Weighted Anderson clusters for a spin-½ Heisenberg strip with five sites, three squares and two pentagons per cell

Each cell n ∈ ℤ has spins aₙ, bₙ, cₙ, dₙ and fₙ of length ½ (ħ = 1), and

H = Σₙ [aₙ·bₙ + aₙ·cₙ + bₙ·dₙ + bₙ·fₙ + cₙ·dₙ + cₙ·fₙ + dₙ·aₙ₊₁ + fₙ·bₙ₊₁].

Bound the ground-state energy per cell, e, by sharing each coupling among its copies in a finite cluster, equally and then optimally.

Gaps come from the printed, rounded bounds.

If the translates of K add up to H, then e is at least K's lowest level. All bounds are verified and rounded outwards. On the consecutive sites a₁, b₁, c₁, d₁, f₁, a₂, b₂ (written a₁…b₂), equal shares give

K = (1/2) (a₁·b₁ + a₂·b₂) + a₁·c₁ + b₁·d₁ + b₁·f₁ + c₁·d₁ + c₁·f₁ + d₁·a₂ + f₁·b₂.

The sectors of K begin at −3.01002 for total spin ½ (14 multiplets), −2.258 for 3/2 (14), −0.587 for 5/2 (6) and 2 for 7/2 (1). So e ≥ −3.011.

The lowest multiplet has ⟨a₁·b₁⟩ = −0.36 and ⟨a₂·b₂⟩ = 0.14. To first order, moving part of a positive coupling to a copy with a higher mean raises the level. Optimizing and rounding gives

K = 0.25 a₁·b₁ + 0.75 a₂·b₂ + a₁·c₁ + b₁·d₁ + b₁·f₁ + c₁·d₁ + c₁·f₁ + d₁·a₂ + f₁·b₂.

The sectors of K begin at −2.9134 for total spin ½, −2.204 for 3/2, −0.547 for 5/2 and 2 for 7/2. So e ≥ −2.914. This cluster's −2.906 in the table below uses the shares before rounding.

Matrix-product states of bond dimension χ give e ≤ −2.276 (χ = 2), −2.664 (χ = 4), −2.707 (χ = 8), −2.717 (χ = 16), −2.718 (χ = 32) and −2.719 (χ = 48). For 12 of the 33 clusters tried, picked by their results, the table has the lower bound with equal shares, that level's total spin, and the bound with optimized shares. A gap is the distance to −2.719 as a fraction of |e| ≈ 2.719.

cluster | spins | states | equal shares | total spin | gap | optimized | gap | time
a₁…b₂ | 7 | 128 | −3.011 | ½ | 11% | −2.906 | 6.9% | 0.02 s
a₁…c₂ | 8 | 256 | −3.064 | 0 | 13% | −2.906 | 6.9% | 0.03 s
b₁…d₂ | 8 | 256 | −3.141 | 0 | 16% | −3.137 | 15% | 0.03 s
c₁…f₂ | 8 | 256 | −3.043 | 0 | 12% | −2.948 | 8.4% | 0.03 s
d₁…a₃ | 8 | 256 | −3.152 | 0 | 16% | −3.152 | 16% | 0.01 s
f₁…b₃ | 8 | 256 | −2.969 | 0 | 9.2% | −2.906 | 6.9% | 0.03 s
f₁…c₃ | 9 | 512 | −2.899 | ½ | 6.6% | −2.853 | 4.9% | 0.06 s
a₁…f₂ | 10 | 1024 | −3.049 | 0 | 12% | −2.812 | 3.4% | 0.1 s
f₁…f₃ | 11 | 2048 | −3.052 | ½ | 12% | −2.806 | 3.2% | 0.2 s
a₁…b₃ | 12 | 4096 | −2.850 | 0 | 4.8% | −2.789 | 2.6% | 0.3 s
a₁…c₃ | 13 | 8192 | −2.879 | ½ | 5.9% | −2.773 | 2.0% | 0.7 s
f₁…c₄ | 14 | 16384 | −2.878 | 1 | 5.8% | −2.773 | 2.0% | 3 s

So −2.773 ≤ e ≤ −2.719. The lower bound comes from the row f₁…c₄, whose shares are listed below. Optimized, a₁…f₂ already beats the −2.850 of twelve spins with equal shares. The cluster d₁…a₃, which cuts b₁·d₁, b₁·f₁, c₁·d₁, c₁·f₁ on the left and a₃·b₃, a₃·c₃, f₂·b₃ on the right, leaves an optimized gap of 0.433, which is 2.3 times the 0.187 of f₁…b₃, which cuts b₁·f₁, c₁·f₁, d₁·a₂ on the left and a₃·c₃, b₃·d₃, b₃·f₃ on the right.

On f₁…c₄, the rounded shares below, listed from left to right, prove e ≥ −2.773. At the optimum, some state of the lowest level gives all copies of a term one mean. The means are uncertified.

term | copies' means at equal shares | new shares | common mean at the optimum | trial state
aₙ·bₙ | −0.37, −0.21, −0.31 | 0.1, 0.67, 0.23 | −0.314 | −0.332
aₙ·cₙ | −0.40, −0.24, −0.58 | 0.34, 0.53, 0.13 | −0.388 | −0.368
bₙ·dₙ | −0.30, −0.46 | 0.37, 0.63 | −0.348 | −0.342
bₙ·fₙ | −0.42, −0.44 | 0.27, 0.73 | −0.462 | −0.475
cₙ·dₙ | −0.31, −0.44 | 0.58, 0.42 | −0.365 | −0.358
cₙ·fₙ | −0.48, −0.45 | 0.49, 0.51 | −0.417 | −0.447
dₙ·aₙ₊₁ | −0.50, −0.18 | 0.59, 0.41 | −0.337 | −0.330
fₙ·bₙ₊₁ | −0.32, −0.01, −0.20 | 0.02, 0.64, 0.34 | −0.141 | −0.068

Periodic rings have the uncertified energies per cell −2.7927 for 2 cells (below [−2.773, −2.719]) and −2.6960 for 3 (above).

With coupling J on fₙ·bₙ₊₁, the cluster a₁…b₂ has these rounded best shares. The upper bounds use χ ≤ 16.

J | equal-share bound | shares of aₙ·bₙ | e ≥ | e ≤
0.25 | −2.894 | 0.53, 0.47 | −2.893 | −2.723
0.5 | −2.878 | 0.48, 0.52 | −2.877 | −2.710
1.5 | −3.316 | 0, 1 | −3.187 | −2.790
2 | −3.653 | −0.25, 1.25 | −3.504 | −3.061